Bounds from closed walks for the Hubbard model on a chain with four-rings, hexagons and four sites per cell at n = 1

Spin-½ electrons move on an infinite one-dimensional lattice with sites A, B, C and D in each cell. Each cell's bonds, with the far end's cell offset in brackets, are of five types:
  α: A–D, B–C
  β: B–D
  γ: A–C(1)
  δ: C–A(1)
  ζ: D–B(1)
Each site has three bonds.

  H = −Σ_bonds t T_ij + Σ_sites U d_i,

with T_ij = Σ_σ (c†_iσ c_jσ + h.c.), n_i = n_i↑ + n_i↓ and d_i = n_i↑ n_i↓. Here t = 1 and U = 4. There is n = 1 electron per site, and e is the ground-state energy per site. What do closed walks prove about e and ⟨d⟩?

Bounds are rounded outwards (lower ones down, upper ones up). Gaps come from the printed bounds, as does the percentage after “at least”, which is rounded down.

The Langer–Mattis bound. The lattice is bipartite, with A and B on one side and C and D on the other, so averaging over particle–hole conjugation makes every ⟨n_iσ⟩ = ½. Then b_iσ = (2n_i,−σ − 1)c_iσ has {b, b†} = 1 and ⟨{c, b†}⟩ = 0, so c and b obey Pauli's principle as two orbitals would. Since d = (c†b + b†c)/4 + n_σ/2, H is quadratic in them apart from U/4 per site, and a level ε of the hopping matrix gives the block [[ε, 0.5], [0.5, 0]] for each spin. Filling the negative levels gives
  e ≥ 1 − avg √(ε² + 1),
where avg is the mean over that matrix's spectrum. The Fermi sea in a staggered magnetic field ±Δ has ⟨d_i⟩ = ¼ − m_i², m_i being its staggered shift of ⟨n_i↑⟩. With |U|m² ≥ 2Δm − Δ²/|U|,
  e ≤ 1 + Δ²/4 − avg √(ε² + Δ²).

At wave number k the levels solve ε⁴ − (6 + 2 cos k + 2 cos 2k)ε² + 3 + 2 cos k + 2 cos 2k + 2 cos 3k = 0. Let w count the walks of j steps to each site. Then Σw², averaged over the start, is M_2j = avg ε^2j.
  From A (and likewise C), by j:
    1: 1 on C(−1), D, C(1). Σw² = 3.
    2: 3 on A; 2 on B(1); 1 on A(−2), B(−1), B, A(2). Σw² = 17.
    3: 6 on D, C(1); 5 on C(−1); 2 on D(−2), D(−1), D(1); 1 on C(−3), C, D(2), C(3). Σw² = 113.
    4: 17 on A; 14 on B(1); 9 on B(−1), B; 8 on A(−2), A(2); 3 on A(−1), A(1), B(2); 2 on B(−2), B(3); 1 on A(−4), B(−3), A(4). Σw² = 813.
    5: 40 on D; 39 on C(1); 34 on C(−1); 21 on D(−1); 20 on D(1); 19 on D(−2); 15 on C; 13 on D(2); 11 on C(3); 10 on C(−3); 6 on C(2); 5 on C(−2); 3 on D(−3); 2 on D(−4), D(3); 1 on C(−5), D(4), C(5). Σw² = 6175.
    6: 113 on A; 99 on B(1); 76 on B; 74 on B(−1); 63 on A(−2), A(2); 41 on A(−1), A(1); 39 on B(2); 27 on B(−2); 26 on B(3); 15 on B(−3); 13 on A(−4), A(4); 8 on A(−3), A(3); 3 on B(4); 2 on B(−4), B(5); 1 on A(−6), B(−5), A(6). Σw² = 48759.
  From B (and likewise D), by j:
    1: 1 on D(−1), C, D. Σw² = 3.
    2: 3 on B; 2 on A(−1); 1 on B(−1), A, A(1), B(1). Σw² = 17.
    3: 6 on D(−1), C; 5 on D; 2 on C(−2), C(−1), C(1), D(1); 1 on D(−2), C(2). Σw² = 115.
    4: 17 on B; 14 on A(−1); 9 on B(−1), A, A(1), B(1); 3 on A(−2), B(−2), B(2); 2 on A(−3), A(2); 1 on A(3). Σw² = 845.
    5: 40 on D(−1), C; 35 on D; 21 on C(−1), D(1); 20 on C(1); 19 on C(−2); 15 on D(−2); 13 on C(2); 5 on D(−3), D(2); 3 on C(−3); 2 on C(−4), C(3); 1 on D(3), C(4). Σw² = 6531.
    6: 115 on B; 99 on A(−1); 76 on B(−1), A, B(1); 74 on A(1); 39 on A(−2), B(−2), B(2); 27 on A(2); 26 on A(−3); 15 on A(3); 8 on B(−3), B(3); 3 on A(−4); 2 on A(−5), B(−4), A(4), B(4); 1 on A(5). Σw² = 52177.
So M_2 = (2 × 3 + 2 × 3)/4 = 3, M_4 = (2 × 17 + 2 × 17)/4 = 17, M_6 = (2 × 113 + 2 × 115)/4 = 114, M_8 = (2 × 813 + 2 × 845)/4 = 829, M_10 = 6353 and M_12 = 50468.

In x = ε², the square root has negative even derivatives and positive odd ones. So Gauss's quadrature overestimates its mean, and Radau's, with an extra node at x = 0, underestimates it.
  One Gauss node, at M_2: e ≥ 1 − √(3 + 1) ≥ −1.0000.
  One Radau node, at M_4/M_2 = 17/3 with weight M_2²/M_4 = 9/17, and Δ = 1.5: 1 + 0.5625 − (8/17) × 1.5 − (9/17)√(17/3 + 2.25) gives e ≤ −0.6329.
More nodes are zeros of the orthogonal polynomials P_(j+1) = εP_j − a_j P_(j−1), with a_j = 3, 8/3, 53/24, 1053/424, 53168/18603, ≈1.2915. Numbers marked ≈ are rounded from exact fractions, which the later steps use. Each sum is of weight × square root, and its bound is certified from unrounded values.
  Gauss, to M_6: 8x² − 63x + 53 = 0 at 0.95775 and 6.91725; 0.65731 × 1.39920 + 0.34269 × 2.81376 ≈ 1.88396, so e ≥ −0.8840.
  Radau, to M_8, Δ = 1.45: 53x² − 549x + 1097 = 0 at 2.70407 and 7.65442; 0.31996 × 1.45000 + 0.44548 × 2.19239 + 0.23456 × 3.12361 ≈ 2.17328, so e ≤ −0.6476.
  Gauss, to M_10: 351x³ − 4639x² + 15165x − 6646 = 0 at 0.51673, 4.43197 and 8.26782; 0.51218 × 1.23156 + 0.33835 × 2.33066 + 0.14947 × 3.04431 ≈ 1.87439, so e ≥ −0.8744.
  Radau, to M_12, Δ = 1.43: 3323x³ − 48210x² + 188024x − 151745 = 0 at 1.08761, 4.96659 and 8.45377; 0.18730 × 1.43000 + 0.38013 × 1.76989 + 0.30693 × 2.64792 + 0.12564 × 3.24017 ≈ 2.16045, so e ≤ −0.6492.
Walks of 16 steps give −0.8736 ≤ e ≤ −0.6493, and of 24 or 32 steps give −0.8734 ≤ e ≤ −0.6493, in <0.1 s. By Radau's rule the lower formula is at most −0.8733.

Anderson's bound instead spreads one cell of H − μN over equivalent terms of an operator h on the sites A0 D0 B1 C1 D1 A2, numbered from 1, and takes its lowest level over all particle numbers. Sites are named by position, so B1 is site B of cell 1. The best weights, at μ = 1.73, round to
  h = −0.27 T_12 − 1.73 T_34 − T_35 − T_14 − T_46 − T_23 + 0.84 d_1 + 6.61 d_4 + 0.55 d_6 + 0.84 d_2 + 6.61 d_3 + 0.55 d_5 − 0.24 n_1 − 3.13 n_4 − 0.09 n_6 − 0.24 n_2 − 3.13 n_3 − 0.09 n_5.
With 0, 1, 2, … electrons the lowest levels are about 0.00, −5.26, −8.89, −9.72, −10.41, −10.58, −10.635, −10.22, −9.68, −8.63, −7.43, −3.45, 2.16. The proved minimum gives e ≥ [−10.6347 + 1.73 × 4]/4 ≥ −0.9287.
Below, U varies, and the best bounds' gap is relative to |upper bound|.
U | Langer–Mattis | cluster | upper bound | gap
1 | −1.2788 | −1.4711 | −1.2437 | 2.8%
2 | −1.1117 | −1.2629 | −0.9968 | 12%
4 | −0.8734 | −0.9287 | −0.6493 | 35%
8 | −0.5945 | −0.5378 | −0.3600 | 49%
16 | −0.3473 | −0.2670 | −0.1855 | 44%
The cluster is better at U = 8 and 16. At large U the two formulas tend to −6/|U| and −3/|U|.

At U = 4, a matrix-product state of bond dimension 100 improves the upper bound to −0.7305, so at least 36% of the gap between the two 32-step bounds lies on the upper side. Thus −0.8734 ≤ e ≤ −0.7305. The lower bound comes from walks of 32 steps, by a separate certificate that is not shown. Since e is concave in U with slope ⟨d⟩, the chord to U = 8 gives ⟨d⟩ ≥ (−0.5378 + 0.7305)/4 ≥ 0.048, and that to U = 1 gives ⟨d⟩ ≤ (−0.7305 + 1.2788)/3 ≤ 0.183. Uncertified, the lower formula's slope is 0.097, and the best trial state has 0.120.